Building Bazley's bound for ¹A₁, ³B₂ and ¹B₂ in He₂H³⁺ (isosceles triangle with apex angle 90°, R = 1.25 bohr)

Two electrons move in the continuum around fixed nuclei: He(1) and He(2) are each a distance R from H, at an angle of 90°, where R = 1.25. In atomic units Ĥ = h₁ + h₂ + 1/r₁₂, with h = −∇²/2 − 2/r_He(1) − 1/r_H − 2/r_He(2). Energies omit the nuclear repulsion, 2·2/1.25 + 4/1.7678 ≈ 5.463. The point group is C2v, with He(1) at (0, 0.88, −0.18), H at (0, 0, 0.71) and He(2) at (0, −0.88, −0.18). In each of the sectors ¹A₁ (totally symmetric), ³B₂ (transforming like y) and ¹B₂, the levels are E₀ ≤ E₁ ≤ …, with each multiplet counted once. Which configurations carry the lower bound on E₀?

Bounds are rounded outwards (lower ones down, upper ones up). Gaps and percentages come from the printed numbers.

The states of h below −0.62 are counted by the eigenvalues above 1 of its Birman–Schwinger kernel. Expanding that in 1950 Sturmians, with a bound on the rest, shows that eigenvalue number 30 is at most 0.959, so there are only 29: 12×a₁ + 7×b₂ + 7×b₁ + 3×a₂. Gaussian orbitals |i⟩ approximate those, and 6×a₁ + 3×b₂ + a₂ + 2×b₁ more, marked °, allow for correlation. Bounds on their residuals prove h ≥ Σ eᵢ|i⟩⟨i| − 0.62(1 − P), where P projects on all 41. These are the main ones used below, with their radius about the centre of charge, their mean inverse distance from each kind of centre (which shows where they sit) and their e:

orbital | √⟨r²⟩ | ⟨1/r_He(1)⟩ | ⟨1/r_H⟩ | e
1a₁ | 1.01 | 1.26 | 1.04 | −4.315
1b₂ | 1.21 | 1.41 | 0.78 | −3.568
2a₁ | 1.42 | 0.78 | 1.26 | −2.459
3a₁ | 2.1 | 0.67 | 0.65 | −1.741
4a₁ | 2.2 | 0.64 | 0.51 | −1.659
3b₂ | 2.7 | 0.52 | 0.42 | −1.369
7a₁ | 4.1 | 0.34 | 0.35 | −0.922
8a₁ | 4.2 | 0.35 | 0.30 | −0.884
7b₂ | 5.0 | 0.29 | 0.25 | −0.759
13a₁° | 3.1 | 0.71 | 0.72 | −0.477
14a₁° | 2.8 | 0.93 | 0.69 | −0.388
10b₂° | 2.6 | 1.24 | 0.61 | −0.150

Without repulsion a configuration has its bare energy, the sum of its e. A state with an electron outside P is only known to lie above −4.315 − 0.62 = −4.935, a ceiling on every bound from these orbitals. Bazley's projection restores part of the repulsion: by Cauchy–Schwarz, 1/r₁₂ is at least the operator that is (Q r₁₂ Q)⁻¹ on a set Q of configurations and 0 elsewhere, so that replacement lowers every level. A bound is set either by an eigenvalue of the matrix inside Q or by something left outside. Q starts from the lowest configuration. Each later step adds the lowest one outside if that holds the bound down, and otherwise the one that gains most at that step. The first few give a certificate: with their bare energies D on a diagonal and a rounded matrix M ≥ Q r₁₂ Q, completing squares in D + M⁻¹ − x leaves as many negative ones as there are eigenvalues below x. That is done with the exact M⁻¹ and shown rounded, without terms under 0.0005, and rounding M and x can leave it a little below the table's row for the same configurations. The conclusions use each table's last row, and not these short certificates.

¹A₁ has 18·19/2 (a₁⊗a₁) + 10·11/2 (b₂⊗b₂) + 9·10/2 (b₁⊗b₁) + 4·5/2 (a₂⊗a₂) = 281 configurations. From above, 256 correlated Gaussians give −7.7258, which leaves 0.9042 to recover from bare (1a₁)².

added to Q | its bare energy | bound set by | E₀ ≥ | recovered
(1a₁)² | −4.315 − 4.315 = −8.630 | Q's matrix | −7.865 | 84.6%
(1b₂)² | −3.568 − 3.568 = −7.136 | Q's matrix | −7.834 | 88.0%
1a₁ 3a₁ | −4.315 − 1.741 = −6.056 | Q's matrix | −7.821 | 89.5%
(2a₁)² | −2.459 − 2.459 = −4.918 | Q's matrix | −7.815 | 90.1%
1a₁ 4a₁ | −4.315 − 1.659 = −5.974 | Q's matrix | −7.810 | 90.7%
1a₁ 14a₁° | −4.315 − 0.388 = −4.703 | Q's matrix | −7.806 | 91.1%
1a₁ 7a₁ | −4.315 − 0.922 = −5.237 | Q's matrix | −7.802 | 91.6%
all 281 |  | Q's matrix | −7.759 | 96.3%

For the first three, with x = −7.822:

rows of M | rows of M⁻¹, to four decimals | diagonal of D + M⁻¹ − x
1.307  −0.387  0.270 | 0.8405  0.1989  −0.0800 | 0.0325
−0.387  1.509  −0.314 | 0.1989  0.7315  0.0856 | 1.4175
0.270  −0.314  2.056 | −0.0800  0.0856  0.5100 | 2.2760

The quadratic form is about 2.276(v₃ − 0.035v₁ + 0.038v₂)² + 1.414(v₂ + 0.143v₁)² + 0.0009v₁². Outside Q nothing is below 1a₁ 2a₁ at −6.774, so E₀ ≥ −7.822, against the table's −7.821.

³B₂ has 18·10 (a₁⊗b₂) + 9·4 (b₁⊗a₂) = 216 configurations. From above, 256 correlated Gaussians give −7.2731, which leaves 0.6099 to recover from bare 1a₁ 1b₂.

added to Q | its bare energy | bound set by | E₀ ≥ | recovered
1a₁ 1b₂ | −4.315 − 3.568 = −7.883 | Q's matrix | −7.332 | 90.3%
1b₂ 3a₁ | −3.568 − 1.741 = −5.309 | Q's matrix | −7.316 | 93.0%
1b₂ 13a₁° | −3.568 − 0.477 = −4.045 | Q's matrix | −7.312 | 93.6%
1b₂ 7a₁ | −3.568 − 0.922 = −4.490 | Q's matrix | −7.307 | 94.4%
1a₁ 3b₂ | −4.315 − 1.369 = −5.684 | Q's matrix | −7.304 | 94.9%
1b₂ 2a₁ | −3.568 − 2.459 = −6.027 | Q's matrix | −7.303 | 95.1%
1a₁ 10b₂° | −4.315 − 0.150 = −4.465 | Q's matrix | −7.301 | 95.4%
all 216 |  | Q's matrix | −7.286 | 97.9%

For the first three, with x = −7.313:

rows of M | rows of M⁻¹, to four decimals | diagonal of D + M⁻¹ − x
1.815  −0.384  −0.142 | 0.5749  0.0991  0.0376 | 0.0049
−0.384  2.318  −0.239 | 0.0991  0.4523  0.0437 | 2.4563
−0.142  −0.239  2.798 | 0.0376  0.0437  0.3630 | 3.6310

The quadratic form is about 3.631(v₃ + 0.010v₁ + 0.012v₂)² + 2.456(v₂ + 0.040v₁)² + 0.0005v₁². Outside Q nothing is below 1b₂ 2a₁ at −6.027, so E₀ ≥ −7.313, against the table's −7.312.

¹B₂ has 18·10 (a₁⊗b₂) + 9·4 (b₁⊗a₂) = 216 configurations. From above, 256 correlated Gaussians give −6.7087, which leaves 1.1743 to recover from bare 1a₁ 1b₂.

added to Q | its bare energy | bound set by | E₀ ≥ | recovered
1a₁ 1b₂ | −4.315 − 3.568 = −7.883 | Q's matrix | −6.922 | 81.8%
1b₂ 4a₁ | −3.568 − 1.659 = −5.227 | Q's matrix | −6.907 | 83.1%
1a₁ 3b₂ | −4.315 − 1.369 = −5.684 | Q's matrix | −6.891 | 84.5%
1a₁ 10b₂° | −4.315 − 0.150 = −4.465 | Q's matrix | −6.882 | 85.2%
1a₁ 7b₂ | −4.315 − 0.759 = −5.074 | Q's matrix | −6.874 | 85.9%
1b₂ 14a₁° | −3.568 − 0.388 = −3.956 | Q's matrix | −6.866 | 86.6%
1b₂ 8a₁ | −3.568 − 0.884 = −4.452 | Q's matrix | −6.856 | 87.5%
all 216 |  | Q's matrix | −6.783 | 93.7%

For the first three, with x = −6.893:

rows of M | rows of M⁻¹, to four decimals | diagonal of D + M⁻¹ − x
1.041  −0.213  −0.224 | 1.0013  0.1030  0.0911 | 0.0113
−0.213  2.251  −0.203 | 0.1030  0.4579  0.0431 | 2.1239
−0.224  −0.203  2.692 | 0.0911  0.0431  0.3823 | 1.5913

The quadratic form is about 2.124(v₂ + 0.048v₁ + 0.020v₃)² + 1.590(v₃ + 0.056v₁)² + 0.0013v₁². Outside Q nothing is below 1b₂ 2a₁ at −6.027, so E₀ ≥ −6.893, against the table's −6.891.

Taking out of the full Q every configuration with an orbital of one symmetry lowers the bounds by:

orbitals | ¹A₁ | ³B₂ | ¹B₂
a₁ | 0.871 (to bare (1a₁)²) | 0.597 (to bare 1a₁ 1b₂) | 1.100 (to bare 1a₁ 1b₂)
b₂ | 0.040 | 0.597 (to bare 1a₁ 1b₂) | 1.100 (to bare 1a₁ 1b₂)
b₁ | 0.010 | 0.002 | 0.012
a₂ | 0.002 | 0.002 | 0.012

The full bounds took 12 s. In the vector that attains each (uncertified), the slack comes from the projected repulsion and from replacing h by e. Those two parts reach from the unrounded bound up to that vector's own true energy, and so need not add up to the gap to the Gaussians' upper bound. That gap is also given relative to the ionization energy (the ion's ground energy, from a separate trial function, less this level's upper bound: −4.311 + 7.725 = 3.414 for ¹A₁, −4.311 + 7.273 = 2.962 for ³B₂, −4.311 + 6.708 = 2.397 for ¹B₂).

sector | leading weights | true − projected repulsion | ⟨h₁ + h₂⟩ − bare | gap
¹A₁ | (1a₁)² 0.960, (1b₂)² 0.031, 1a₁ 3a₁ 0.0035 | 0.8278 − 0.7985 = 0.0293 | 0.0087 | 0.0332 (0.97%)
³B₂ | 1a₁ 1b₂ 0.995, 1b₂ 3a₁ 0.0023, 1a₁ 3b₂ 0.00055 | 0.5888 − 0.5843 = 0.0045 | 0.0090 | 0.0129 (0.44%)
¹B₂ | 1a₁ 1b₂ 0.970, 1a₁ 3b₂ 0.0073, 1b₂ 2a₁ 0.0069 | 1.0987 − 1.0248 = 0.0739 | 0.0125 | 0.0743 (3.1%)